Bosons with frustrated hopping on the kagome lattice at filling 1/4

Each site of the infinite kagome lattice (corner-sharing triangles) holds any number of bosons, n = b†b. A site has 4 neighbours.
H = Σ_⟨ij⟩ K_ij + Σ u_i, with K_ij = b_i†b_j + h.c. and u = 15n(n − 1).
Bound e, the lowest energy per site at mean density ⟨n⟩ = 1/4.

Bounds and percentage ranges are rounded outwards (lower ends down, upper ends up). Gaps and other percentages come from the printed numbers.

Anderson's bound writes H as a sum of overlapping cluster Hamiltonians h, each at least its lowest level. A chemical potential handles the density: replacing u by v = u + 4n shifts e by 1. Each h conserves N = Σ n, so small N can be diagonalized (levels at or near the minimum are rounded down, to certified floors). For the tail of large N, h is bounded by a sum of one-site floors, since ±K_ij ≤ n_i + n_j.
A bond has h = K₁₂ + ¼(v₁ + v₂). On |0, 2⟩, |1, 1⟩, |2, 0⟩ it is [19/2, √2, 0; √2, 2, √2; 0, √2, 19/2]. For N = 0…2 the lowest levels are 0, −0.0001, 1.5. For whole n the floor is 3.75n² − 3.75n ≥ 0 on each end, so h ≥ 0 for all N. So e ≥ −1 + 2 × (−0.0001) ≥ −1.001.

For the star of bonds around a site, let h be 0.5u + 1.53n at the centre, plus the mean of 0.5u + 1.03n + 2K over its 4 neighbours. For N = 0…5 the lowest levels are 0, −0.2915, −0.2914, −0.09, 0.333, 1.759. For whole n the floor is 7.5n² − 7.97n ≥ 3n − 3.47 on the centre and 1.875n² − 2.1175n ≥ 3n − 3.2425 on each of 4 tips, so h ≥ 3N − 16.44, which is at least 1.56 from N = 6 on. The stars add up to H with u replaced by u + 2.56n, so e ≥ −0.64 − 0.2915 ≥ −0.932.

Trial states bound e from above. The best Gutzwiller product of one-site states that was found has probabilities P(0), P(1), … ≈ 0.751, 0.249, <0.001, … with |⟨b⟩| = 0.45; its phases are optimized over a 3-site cell. From its unrounded amplitudes, on-site energy 0.0112 and hopping −0.398 give e ≤ −0.386. Products of clusters of 2 sites, holding 1/4 of the bonds, give −0.392. Those of 3 sites, holding 1/2 of the bonds, give −0.398.

In the table, a cluster's bonds first have equal weights within a class, each with its share of its ends. Then each u, n and bond gets its own weight. The chemical potential is optimized for every entry. Sectors up to the listed N are certified one by one. A double star is a bond and every bond that touches it. A star's rim is the bonds among its tips. 'With all neighbours' adds every adjacent site, and all bonds among them. Gaps from the reweighted bounds to −0.398 are relative to T = 0.408, the size of the hopping energy in the cluster product.
clusters | sites | N ≤ | states in the largest sector | e ≥ (equal) | e ≥ (reweighted) | gap | seconds
bonds | 2 | 24 | 25 | −1.001 | −1.001 | 148% | 0.09
pairs of adjacent bonds | 3 | 4 | 15 | −1.001 | −1.001 | 148% | 0.04
triangles | 3 | 4 | 15 | −0.501 | −0.501 | 25% | 0.02
stars | 5 | 6 | 210 | −0.946 | −0.932 | 131% | 0.1
stars with their rims | 5 | 6 | 210 | −0.501 | −0.501 | 25% | 0.2
double stars | 7 | 7 | 1716 | −0.791 | −0.501 | 25% | 3
bonds with all neighbours | 7 | 7 | 1716 | −0.501 | −0.499 | 25% | 3

Once averaged over the lattice's symmetries, a state has the same ⟨n⟩, ⟨u⟩ and ⟨K⟩ throughout each class, and reweighting exploits that. The optimum of the equally weighted bonds with all neighbours has these uncertified averages:
part | averages | its best share of the class's u or K
α: 2 sites of degree 4 | ⟨n⟩ = 0.17, ⟨u⟩ = 0.000 | 0.44
β: 1 site of degree 2 | ⟨n⟩ = 0.34, ⟨u⟩ = 0.000 | 0.11
γ: 4 sites of degree 2 | ⟨n⟩ = 0.31, ⟨u⟩ = 0.000 | 0.45
1 bond α–α | ⟨K⟩ = −0.00001 | 0.12
2 bonds α–β | ⟨K⟩ = −0.34 | 0.21
4 bonds α–γ | ⟨K⟩ = −0.17 | 0.46
2 bonds γ–γ | ⟨K⟩ = −0.44 | 0.21
After reweighting, ⟨u⟩ = 0.000 to 0.0003 on sites and ⟨K⟩ = −0.25 on bonds. Leaving the weights of n, of u or of the bonds unoptimized gives −0.500, −0.499 or −0.500. With all weights free, also making equivalent sites agree on every P(n) up to n = 4 adds nothing visible. At the reweighted optimum (−0.499) the 7-site cluster has N = 1 and 2 with weights 0.25 and 0.75, and P(n) ≈ 0.750, 0.250, <0.001, … on a site of degree 4, against 0.750, 0.250, <0.001, … in the cluster product. Thus −0.499 ≤ e ≤ −0.398, and the Gutzwiller bound is too high by 2.9% to 28% of T.

With the hopping scaled by s, using reweighted bonds with all neighbours:
s | e ≥ | Gutzwiller e ≤ | its largest |⟨b⟩|
1/4 | −0.125 | −0.094 | 0.44
1/2 | −0.250 | −0.190 | 0.44
3/4 | −0.374 | −0.288 | 0.44
5/4 | −0.624 | −0.486 | 0.45
3/2 | −0.748 | −0.588 | 0.45
2 | −1.063 (limited by the tail) | −0.794 | 0.46
As e is concave in s, the true hopping energy at s = 1 is at least (−1.063 + 0.398)/1 = −0.665 and at most (−0.398 + 0.125)/0.75 = −0.364.